Bounds from closed walks for the mass-imbalanced Hubbard model on the rectangular lattice at n = 1

Spin-½ electrons move on an infinite two-dimensional lattice. The bond vectors, in the lattice basis, are of two types:
  α (chains): (1,0), with t↑ = 1, t↓ = 0.4
  β (between chains): (0,1), with t↑ = 0.8, t↓ = 0.32
Each site has four bonds.

  H = Σ_bonds [−t↑ T↑_ij − t↓ T↓_ij] + Σ_sites U d_i,

with T↑_ij = c†_i↑ c_j↑ + h.c., T↓_ij = c†_i↓ c_j↓ + h.c., n_i = n_i↑ + n_i↓ and d_i = n_i↑ n_i↓. Here U = 4. There is n = 1 electron per site, with any magnetization, and e is the ground-state energy per site. What do closed walks prove about e and ⟨d⟩?

Bounds are rounded outwards (lower ones down, upper ones up). Gaps come from the printed bounds, as does the percentage after “at least”, which is rounded down.

The Langer–Mattis bound. The lattice is bipartite, so averaging over particle–hole conjugation makes every ⟨n_iσ⟩ = ½. Then b_iσ = (2n_i,−σ − 1)c_iσ has {b, b†} = 1 and ⟨{c, b†}⟩ = 0, so c and b obey Pauli's principle as two orbitals would. Since d = (c†b + b†c)/4 + n_σ/2, H is quadratic in them apart from U/4 per site, and a level ε of the spin-up hopping matrix gives the block [[ε, 5/7], [5/7, 0]] for spin up and 0.4 times that for spin down, with U shared in the ratio of the hoppings. Filling the negative levels gives
  e ≥ 1 − avg √(0.49ε² + 1),
where avg is the mean over that matrix's spectrum. The Fermi sea of the mean hopping in a staggered magnetic field ±Δ has ⟨d_i⟩ = ¼ − m_i², m_i being its staggered shift of ⟨n_i↑⟩. With |U|m² ≥ 2Δm − Δ²/|U|,
  e ≤ 1 + Δ²/4 − avg √(0.49ε² + Δ²).

The band is ε = −2 cos k₁ − 1.6 cos k₂. Let w count the walks of j steps to each site, weighted by the product of their t. Then Σw², averaged over the start, is M_2j = avg ε^2j.
  From the origin, by j:
    1: 1 on (−1,0), (1,0); 0.8 on (0,−1), (0,1). Σw² = 3.28.
    2: 3.28 on (0,0); 1.6 on (−1,−1), (−1,1), (1,−1), (1,1); 1 on (−2,0), (2,0); 0.64 on (0,−2), (0,2). Σw² = 23.8176.
    3: 6.84 on (−1,0), (1,0); 6.336 on (0,−1), (0,1); 2.4 on (−2,−1), (−2,1), (2,−1), (2,1); 1.92 on (−1,−2), (−1,2), (1,−2), (1,2); 1 on (−3,0), (3,0); 0.512 on (0,−3), (0,3). Σw² = 214.17088.
    4: 23.8176 on (0,0); 15.744 on 4 sites; 11.68 on (−2,0), (2,0); 9.3184 on (0,−2), (0,2); 3.84 on 4 sites; 3.2 on 4 sites; 2.048 on 4 sites; 1 on (−4,0), (4,0); 0.4096 on (0,−4), (0,4). Σw² ≈ 2124.3.
    5: 60.688 on (−1,0), (1,0); 57.9968 on (0,−1), (0,1); 31.36 on 4 sites; 27.392 on 4 sites; 17.8 on (−3,0), (3,0); 11.8784 on (0,−3), (0,3); 6.4 on 4 sites; 5.12 on 4 sites; 4 on 4 sites; 2.048 on 4 sites; 1 on (−5,0), (5,0); 0.32768 on (0,−5), (0,5). Σw² ≈ 22296.
Carried on to j = 6, this gives M_2 = 3.28, M_4 = 23.8176, M_6 = 214.17088, M_8 ≈ 2124.3, M_10 ≈ 22296 and M_12 ≈ 242770. Numbers marked ≈ are rounded from exact fractions, which the later steps use.

In x = ε², the square root has negative even derivatives and positive odd ones. So Gauss's quadrature overestimates its mean, and Radau's, with an extra node at x = 0, underestimates it.
  One Gauss node, at M_2: e ≥ 1 − √(0.49 × 3.28 + 1) ≥ −0.6147.
  One Radau node, at M_4/M_2 = 7443/1025 with weight M_2²/M_4 = 3362/7443, and Δ = 1.7: 1 + 0.7225 − (4081/7443) × 1.7 − (3362/7443)√(0.49 × 7443/1025 + 2.89) gives e ≤ −0.3566.
More nodes are zeros of the orthogonal polynomials P_(j+1) = εP_j − a_j P_(j−1), with a_j = 3.28, 4081/1025, ≈3.1564, ≈3.3895, ≈3.2430, ≈3.2598. An equation with ≈ has rounded coefficients, and the nodes solve the exact one. Each sum is of weight × square root, and its bound is certified from unrounded values.
  Gauss, to M_6: x² − 10.418x + 10.353 ≈ 0 at 1.11260 and 9.30528; 0.73545 × 1.24305 + 0.26455 × 2.35788 ≈ 1.53798, so e ≥ −0.5380.
  Radau, to M_8, Δ = 1.7: x² − 13.807x + 34.966 ≈ 0 at 3.340660 and 10.466712; 0.385953 × 1.700000 + 0.441626 × 2.127657 + 0.172421 × 2.831729 ≈ 2.083998, so e ≤ −0.3614.
  Gauss, to M_10: x³ − 17.05x² + 68.751x − 33.575 ≈ 0 at 0.56486, 5.32655 and 11.15894; 0.57852 × 1.12995 + 0.30006 × 1.90000 + 0.12142 × 2.54320 ≈ 1.53261, so e ≥ −0.5327.
  Radau, to M_12, Δ = 1.7: x³ − 20.31x² + 113.76x − 147.56 ≈ 0 at 1.85574, 6.85490 and 11.59954; 0.29813 × 1.70000 + 0.39201 × 1.94918 + 0.21955 × 2.49978 + 0.09031 × 2.92810 ≈ 2.08418, so e ≤ −0.3616.
Walks of 16 steps give −0.5321 ≤ e ≤ −0.3616, and of 24 or 32 steps give −0.5320 ≤ e ≤ −0.3616, in <0.1 s. By Radau's rule the lower formula is at most −0.5319.

Anderson's bound instead spreads one cell of H − μN over equivalent terms of an operator h on the sites 01 02 10 11 12 21, numbered from 1, and takes its lowest level over all particle numbers. Sites are named by position, so 10 is the site at (1,0). The best weights, at μ = 2, round to
  h = −0.21 T↓_14 − 0.05 T↓_25 − 0.14 T↓_46 − 0.06 T↓_12 − 0.1 T↓_34 − 0.16 T↓_45 − 0.5 T↑_14 − 0.07 T↑_25 − 0.43 T↑_46 − 0.08 T↑_12 − 0.32 T↑_34 − 0.4 T↑_45 + 0.38 d_1 + 0.22 d_2 − 0.02 d_3 + 3.13 d_4 + 0.14 d_5 + 0.15 d_6 − 0.19 n_1 − 0.11 n_2 + 0.01 n_3 − 1.57 n_4 − 0.07 n_5 − 0.07 n_6.
With 0, 1, 2, … electrons the lowest levels are about 0.00, −1.95, −2.31, −2.46, −2.54, −2.600, −2.601, −2.600, −2.54, −2.45, −2.30, −1.94, 0.00. The proved minimum gives e ≥ −2.6012 + 2 = −0.6012. A separate certificate, not shown, has less rounded coefficients, and its own minimum over all particle numbers gives −0.6008.
Below, U varies, and the best bounds' gap is relative to |upper bound|. Where it is lower, the upper bound is from a state with the down spins frozen on one sublattice.
U | Langer–Mattis | cluster | upper bound | gap
1 | −0.8469 | −1.0422 | −0.7902 | 7.2%
2 | −0.7117 | −0.8624 | −0.5881 | 21%
4 | −0.5320 | −0.6008 | −0.3616 | 47%
8 | −0.3415 | −0.3294 | −0.1950 | 69%
16 | −0.1911 | −0.1561 | −0.0997 | 57%
The cluster is better at U = 8 and 16. At large U the two formulas tend to −3.2144/|U| and −1.6072/|U|.

At U = 4, a Hartree–Fock state in a doubled cell (local spins up to 0.43, hardly any net spin, densities that differ by up to 0.14 on equivalent sites) improves the upper bound to −0.3876, so at least 15% of the gap between the two 32-step bounds lies on the upper side. Thus −0.5320 ≤ e ≤ −0.3876. The lower bound comes from walks of 32 steps, by a separate certificate that is not shown. Since e is concave in U with slope ⟨d⟩, the chord to U = 16 gives ⟨d⟩ ≥ (−0.1561 + 0.3876)/12 ≥ 0.019, and that to U = 1 gives ⟨d⟩ ≤ (−0.3876 + 0.8469)/3 ≤ 0.154. Uncertified, the lower formula's slope is 0.070, and the best trial state has 0.070.